Forces and potentials from energy bounds for ¹Σ⁺ and ³Σ⁺ in LiHe₂H⁶⁺ (line, R = 2 bohr)

Two electrons move in the continuum around fixed nuclei: He(1), He(2), Li and H lie on a line in that order, with spacing R, where R = 2. In atomic units Ĥ = h₁ + h₂ + 1/r₁₂, with h = −∇²/2 − 2/r_He(1) − 2/r_He(2) − 3/r_Li − 1/r_H. Energies omit the nuclear repulsion, 3/2 + 4/2 + 6/2 + 2/4 + 6/4 + 2/6 ≈ 8.833. The point group is C∞v, of whose rotations about the z axis only multiples of 45° are used to sort the states. In each of the sectors ¹Σ⁺ (totally symmetric) and ³Σ⁺, the levels are E₀ ≤ E₁ ≤ …, with each multiplet counted once. What does an enclosure of E₀ prove about the exact state?

Bounds are rounded outwards (lower ones and ρ down, upper ones up), and the factor 2λ + 2c − s is rounded up. Relative widths come from the printed numbers.

Certified lower bounds on the levels of h include −6.510 (1σ), −4.753 (2σ), −3.910 (3σ) and −3.042 (4σ). Their sums bound the levels of Ĥ, as the repulsion is positive. Bazley's projection, 1/r₁₂ ≥ (Q r₁₂ Q)⁻¹ with Q spanned by the pairs of 34 orbitals, restores part of it:

sector | some low configurations without repulsion | Bazley's E₀ ≥ | Bazley's E₁ ≥
¹Σ⁺ | (1σ)² −13.020, 1σ 2σ −11.263, 1σ 3σ −10.420 | −11.470 | −10.732
³Σ⁺ | 1σ 2σ −11.263, 1σ 3σ −10.420, 1σ 4σ −9.552 | −10.773 | −10.130

A normalized ψ of K correlated Gaussians has λ = ⟨Ĥ⟩ and r = (Ĥ − λ)ψ. Even with half its kinetic energy, h is certified to stay above −13.9. So with T the electrons' kinetic energy and any s > 0, Ĥ + c ≥ (T + s)/2 for c = 27.8 + s/2. Given ρ ≤ E₁ and μ ≥ ⟨r|(Ĥ + c)⁻¹|r⟩, the weighted Temple inequality bounds λ − E₀ by ε = μ(ρ + c)/(ρ − λ). Where Bazley's bound on E₀ is closer, ε is the distance to that. The part χ of ψ orthogonal to the exact state lies above ρ and has ⟨χ|Ĥ − E₀|χ⟩ ≤ ε, so ‖χ‖² ≤ b = ε/(ρ − λ) and ⟨χ|T|χ⟩ ≤ τ = 2ε + (2λ + 2c − s)b. By hydrogen's inequality ⟨χ|1/r|χ⟩ ≤ ‖χ‖‖∇χ‖, its 1/r₁₂ is at most √(bτ), and its Σ1/r over both electrons twice that. For an operator A ≥ 0, √⟨A⟩ obeys the triangle inequality, so the exact mean lies between the two values (√⟨ψ|A|ψ⟩ ± √⟨χ|A|χ⟩)², once the larger is divided by 1 − b. Each step is rounded outwards, with μ covering the rounding of λ, and each ± has one more unit in its last digit for the rounding of the root before it.

¹Σ⁺ has ρ = −10.732, s = 5 and c = 30.3. Some smaller bases give:

K | λ | μ | ε | b | τ | √(T in ψ) ± √τ | exact T
64 | −11.3325 | 0.000322 | 0.0105 | 0.0175 | 0.598 | 2.653 ± 0.775 | [3.5, 12.0]
128 | −11.332622 | 3.02×10⁻⁵ | 0.000984 | 0.00164 | 0.0560 | 2.653 ± 0.238 | [5.8, 8.4]

At K = 256 (34 s), λ = −11.3326329 and μ = 2.82×10⁻⁶. Rounding up, ε = 0.0000919, b = 0.0000919/0.6006329 = 0.000154, τ = 2·0.0000919 + 32.94·0.000154 = 0.00526 and √(bτ) = 0.000901.

A | mean in ψ | its root ± √(bound in χ) | exact mean | relative width
T | 7.03678 | 2.6527 ± 0.0727 | [6.65, 7.43] | 11%
1/r₁₂ | 1.46934 | 1.2122 ± 0.0302 | [1.39, 1.55] | 11%
Σ1/r_He(1) | 0.52366 | 0.7236 ± 0.0426 | [0.46, 0.59] | 25%
Σ1/r_He(2) | 1.14081 | 1.0681 ± 0.0426 | [1.05, 1.24] | 17%
Σ1/r_Li | 5.18176 | 2.2763 ± 0.0426 | [4.98, 5.38] | 7.7%
Σ1/r_H | 0.96453 | 0.9821 ± 0.0426 | [0.88, 1.06] | 19%

³Σ⁺ has ρ = −10.13, s = 5 and c = 30.3. Some smaller bases give:

K | λ | μ | ε | b | τ | √(T in ψ) ± √τ | exact T
32 | −10.760 | 0.00449 | 0.013 | 0.0207 | 0.732 | 2.555 ± 0.857 | [2.8, 11.9]
64 | −10.7627 | 0.000567 | 0.0103 | 0.0163 | 0.577 | 2.555 ± 0.761 | [3.2, 11.2]
128 | −10.76292 | 5.35×10⁻⁵ | 0.00171 | 0.00271 | 0.0958 | 2.555 ± 0.311 | [5.0, 8.3]

At K = 256 (27 s), λ = −10.762941 and μ = 6.49×10⁻⁶. Rounding up, ε = 0.000207, b = 0.000207/0.632941 = 0.000328, τ = 2·0.000207 + 34.08·0.000328 = 0.0116 and √(bτ) = 0.00196.

A | mean in ψ | its root ± √(bound in χ) | exact mean | relative width
T | 6.5264 | 2.555 ± 0.109 | [5.9, 7.1] | 18%
1/r₁₂ | 0.47782 | 0.6912 ± 0.0444 | [0.41, 0.55] | 29%
Σ1/r_He(1) | 0.86055 | 0.9277 ± 0.0628 | [0.74, 0.99] | 29%
Σ1/r_He(2) | 2.41737 | 1.5548 ± 0.0628 | [2.22, 2.62] | 17%
Σ1/r_Li | 3.48925 | 1.8680 ± 0.0628 | [3.25, 3.73] | 14%
Σ1/r_H | 0.74358 | 0.8623 ± 0.0628 | [0.63, 0.86] | 31%

The total energy E is E₀ ∈ [λ − ε, λ] plus the centres' own [8.8333, 8.8334]. The virial theorem gives the force on a uniform stretch, −R dE/dR = E + ⟨T⟩:

state | E | E + ⟨T⟩ | dE/dR | the frame tends to
¹Σ⁺ | [−2.4995, −2.4992] | [4.1505, 4.9308] | [−2.47, −2.07] | expand
³Σ⁺ | [−1.9299, −1.9295] | [3.9701, 5.1705] | [−2.59, −1.98] | expand

The exact means are ordered (with overlapping ones in braces) as follows.
T: {³Σ⁺, ¹Σ⁺}
1/r₁₂: ³Σ⁺ < ¹Σ⁺
Σ1/r_He(1): ¹Σ⁺ < ³Σ⁺
Σ1/r_He(2): ¹Σ⁺ < ³Σ⁺
Σ1/r_Li: ³Σ⁺ < ¹Σ⁺
Σ1/r_H: ³Σ⁺ < ¹Σ⁺